A relativistic kinetic energy with a linear potential in two dimensions

(a) A particle in two dimensions has H = √(p² + M²) + V with M = 1/2 and V = r (ħ = c = 1). Enclose its lowest energy E₀ with angular momentum ℓ = 1.
(b) As in (a), with M = 2.

Bounds are rounded outwards (lower ones down, upper ones up). Gaps and percentages come from the rounded numbers as printed.

(a) Writing ψ = re^(iθ)f(r) makes f a radial function in 4 dimensions, on which |p| acts as it does there. As e^(−t|p|) preserves positivity, Barta's |p| ≥ (|p|φ)/φ holds for φ > 0. On the Poisson kernel b(b² + r²)^(−5/2), and on its integral over b, |p| acts as −∂/∂b. By Cauchy–Schwarz, √(p² + M²) ≥ k|p| + M√(1 − k²) for 0 ≤ k ≤ 1.

φ = (49/36 + r²)^(−3/2) gives |p| ≥ (7/2)/(49/36 + r²). With k = 12/13 and U = V + (12/13)((7/2)/(49/36 + r²)),
  (36r² + 49)(U − 47/20) = 36r³ − 423r²/5 + 49r + 301/260 = 36r(r − 6/5)² + (9/5)(r − 71/90)² + 548/14625 ≥ 0
so E₀ ≥ 47/20 + 5/26 = 661/260 > 2.542.

φ = (9/4 + r²)^(−5/2) gives |p| ≥ (6 − 2r²/3)/(9/4 + r²). With k = 12/13 and U = V + (12/13)((6 − 2r²/3)/(9/4 + r²)),
  (4r² + 9)(U − 29/12) = 4r³ − 473r²/39 + 9r + 21/52 = 4r(r − 31/20)² + (53/195)(r − 6/5)² + 11r/260 + 81/6500 ≥ 0
so E₀ ≥ 29/12 + 5/26 = 407/156 > 2.608.

Upper bound. The state f = e^(−a²r²/2) has ⟨H⟩ ≤ √(2a² + 1/4) + 3√π/(4a), by concavity of the root. That is least near a = 0.999, and a = 1 gives E₀ ≤ 3/2 + 3√π/4 < 2.830.

So 2.608 ≤ E₀ ≤ 2.830, a gap of 9.9% of the height above M + min V (2.24). Numerically (uncertified) E₀ ≈ 2.7409. On the same scale the lower bounds 2.542 and 2.608 miss it by 8.9% and 5.9%, and the upper by 4.0%.

(b) φ = (16/25 + r²)^(−3/2) gives |p| ≥ (12/5)/(16/25 + r²). With k = 3/5 and U = V + (3/5)((12/5)/(16/25 + r²)),
  (25r² + 16)(U − 15/8) = 25r³ − 375r²/8 + 16r + 6 = 25r(r − 21/20)² + (45/8)(r − 37/36)² + 67/1152 ≥ 0
so E₀ ≥ 15/8 + 8/5 = 139/40 = 3.475.

φ = (36/25 + r²)^(−5/2) gives |p| ≥ (24/5 − 5r²/6)/(36/25 + r²). With k = 3/5 and U = V + (3/5)((24/5 − 5r²/6)/(36/25 + r²)),
  (25r² + 36)(U − 97/50) = 25r³ − 61r² + 36r + 54/25 = 25r(r − 5/4)² + (3/2)(r − 6/5)² + 43r/80 ≥ 0
so E₀ ≥ 97/50 + 8/5 = 177/50 = 3.54.

Upper bound. The state f = e^(−a²r²/2) has ⟨H⟩ ≤ √(2a² + 4) + 3√π/(4a), by concavity of the root. That is least near a = 1.20, and a = 4/3 gives E₀ ≤ 2√17/3 + 9√π/16 < 3.746.

So 3.540 ≤ E₀ ≤ 3.746, a gap of 12% of the height above M + min V (1.70). Numerically (uncertified) E₀ ≈ 3.6951. On the same scale the lower bounds 3.475 and 3.540 miss it by 13% and 9.1%, and the upper by 3.0%.